Contact forces on a line: energy bounds for AAB, ABB and AABB with masses 2 : 1

Particles on a continuous line, at zero total momentum, have H = Σpᵢ²/2mᵢ − Σgᵢⱼ δ(xᵢ − xⱼ), with ħ = 1, masses m_A = 2 and m_B = 1, and couplings g_AA = −1, g_AB = 3 and g_BB = 0. Like particles are bosons. Bound the bottom E of the spectrum of AAB, ABB and AABB, and test its stability.

Bounds given as decimals are rounded outwards (lower ones down, upper ones up), and decimal values of ε down. Percentages come from the printed numbers.

Pairs. If the kinetic energy is shared out as Σaᵢⱼpᵢⱼ², with pᵢⱼ conjugate to xᵢ − xⱼ, each attractive pair contributes at least −g²/4a. With μ the reduced mass, the naive a = 1/[2μ(N − 1)], for N particles, drops the pairs' overall motion, and Hall and Post's a = (mᵢ + mⱼ)/(2μΣm) does not. Their optimized version also mixes spectators' momenta into each pᵢⱼ (particles are numbered alphabetically). Percentages are gaps to the best upper bound, relative to its size.
For AAB, the attractive pairs AB get a = 3/8 and E ≥ 2 × (−6) = −12 (127%), or a = 9/20 and E ≥ 2 × (−5) = −10 (89%). With p₁₃ = (p₁ − p₃)/2 − (2/17)p₂, the shares can be a = 0.6541, rounded down, and E ≥ −6.880 (30%).
For ABB, the attractive pairs AB get a = 3/8 and E ≥ 2 × (−6) = −12 (97%), or a = 9/16 and E ≥ 2 × (−4) = −8 (31%). With p₁₂ = (p₁ − p₂)/2 + (21/64)p₃, the shares can be a = 0.72817, rounded down, and E ≥ −6.180 (1.5%).
For AABB, the attractive pairs AB get a = 1/4 and E ≥ 4 × (−9) = −36 (174%), or a = 3/8 and E ≥ 4 × (−6) = −24 (83%). With p₁₃ = (p₁ − p₃)/2 + (1/56)p₂ + (51/280)p₄, the shares can be a = 0.5369, rounded down, and E ≥ −16.77 (28%).

Orderings. Cut space into the orderings of the particles, and split each contact's g into shares y and y′ for the two orderings that meet there. In one ordering, give the particles numbers u that step up by y from left to right. Completing the squares |∂ᵢΨ + 2mᵢuᵢΨ|², with Σmu shifted to 0, absorbs those shares and leaves the energy ε = −2[Σmu² − (Σmu)²/Σm], so E ≥ min ε. One choice is y = g/2. Another is Barta's, 2mᵢuᵢ = −∂ᵢ ln ψ for ψ = exp(−Σκᵢⱼ|xᵢ − xⱼ|) with κ = μg, and then ε is ψ's local energy. Mirror images are counted together.
For AAB, κ = −1 (AA) and 2 (AB).
ordering | ε for y = g/2 | 2mu from ψ | its ε
AAB | −3 | −1, −3, 4 | −21/2
ABA | −18 | −1, 0, 1 | −1/2
Halving is limited by ABA, where u = (0, 3/2, 3) and E ≥ −2[81/4 − (15/2)²/5] = −18 (241%). Barta's choice is limited by AAB, and gives E ≥ −21/2 (99%).
For ABB, κ = 2 (AB) and 0 (BB).
ordering | ε for y = g/2 | 2mu from ψ | its ε
ABB | −9/2 | −4, 2, 2 | −8
BAB | −9 | −2, 0, 2 | −4
Halving is limited by BAB, where u = (0, 3/2, 3) and E ≥ −2[27/2 − 6²/4] = −9 (48%). Barta's choice is limited by ABB, and gives E ≥ −8 (31%).
For AABB, κ = −1 (AA), 2 (AB) and 0 (BB).
ordering | ε for y = g/2 | 2mu from ψ | its ε
AABB | −14/3 | −3, −5, 4, 4 | −49/2
ABAB | −33 | −3, 0, −1, 4 | −21/2
ABBA | −18 | −3, 0, 0, 3 | −9/2
BAAB | −27/4 | −4, 1, −1, 4 | −33/2
Halving is limited by ABAB, where u = (0, 3/2, 3, 9/2) and E ≥ −2[81/2 − 12²/6] = −33 (151%). Barta's choice is limited by AABB, and gives E ≥ −49/2 (87%).

Best shares. Maximizing min ε, with y + y′ ≥ g at each contact, is a convex problem, whose solution is rounded here. The last column compares its multipliers with the orderings' probabilities in the best one-term trial state, each rounded so that they add up to 1. For AAB:
ordering | y | ε | probability
AAB | −0.5, 2.13 | −6.156 | 0.700 / 0.533
ABA | 0.87, 0.87 | −6.056 | 0.300 / 0.467
So E ≥ −6.156, and with six decimals in y, E ≥ −6.125 (16%, 0.05 s).
For ABB:
ordering | y | ε | probability
ABB | 1.76, 0 | −6.196 | 0.586 / 0.537
BAB | 1.24, 1.24 | −6.151 | 0.414 / 0.463
So E ≥ −6.196, and with six decimals in y, E ≥ −6.177 (1.4%, <0.01 s).
For AABB:
ordering | y | ε | probability
AABB | −0.5, 2.48, 0 | −13.77 | 0.300 / 0.217
ABAB | 0.93, 0.52, 1.69 | −13.67 | 0.347 / 0.391
ABBA | 1.31, 0, 1.31 | −13.73 | 0.131 / 0.191
BAAB | 2.07, −0.5, 2.07 | −13.75 | 0.222 / 0.201
So E ≥ −13.77, and with six decimals in y, E ≥ −13.73 (4.6%, 0.02 s).

Upper bounds. The state exp(−Σ c × gap between neighbours) is continuous if each rate c depends only on the two groups that the gap separates, and an ordering then has weight Π1/c, as does its mirror image.
For AAB, ψ has c = 1 (A|AB) and 4 (B|AA), and the weighted mean of its ε gives E ≤ −23/6. Rates (2, 3.5) give −5.100, and a sum of six such terms gives −5.282 (0.5 s).
For ABB, ψ has c = 4 (A|BB) and 2 (B|AB), and the weighted mean of its ε gives E ≤ −6. Rates (3.8, 2.2) give −6.068, and a sum of six such terms gives −6.090 (0.2 s).
For AABB, ψ has c = 3 (A|ABB), 4 (B|AAB), 8 (AA|BB) and 3 (AB|AB), and the weighted mean of its ε gives E ≤ −693/58. Rates (3.9, 3.8, 7.2, 4) give −12.89, and a sum of six such terms gives −13.13 (4.0 s).

Result. The same method bounds the fragments, whose energies are the break-up thresholds. For AAB, −6.125 ≤ E ≤ −5.282. The thresholds obey E(AB) ≥ −3 and E(AA) ≥ 0, so AAB is stable by at least 2.2. For ABB, −6.177 ≤ E ≤ −6.090. The thresholds obey E(AB) ≥ −3 and E(BB) ≥ 0, so ABB is stable by at least 3.0. For AABB, −13.73 ≤ E ≤ −13.13. The thresholds obey E(ABB) ≥ −6.18, E(AAB) ≥ −6.13, E(AB) + E(AB) ≥ −6.00 and E(BB) + E(AA) ≥ 0, so AABB is stable by at least 6.9.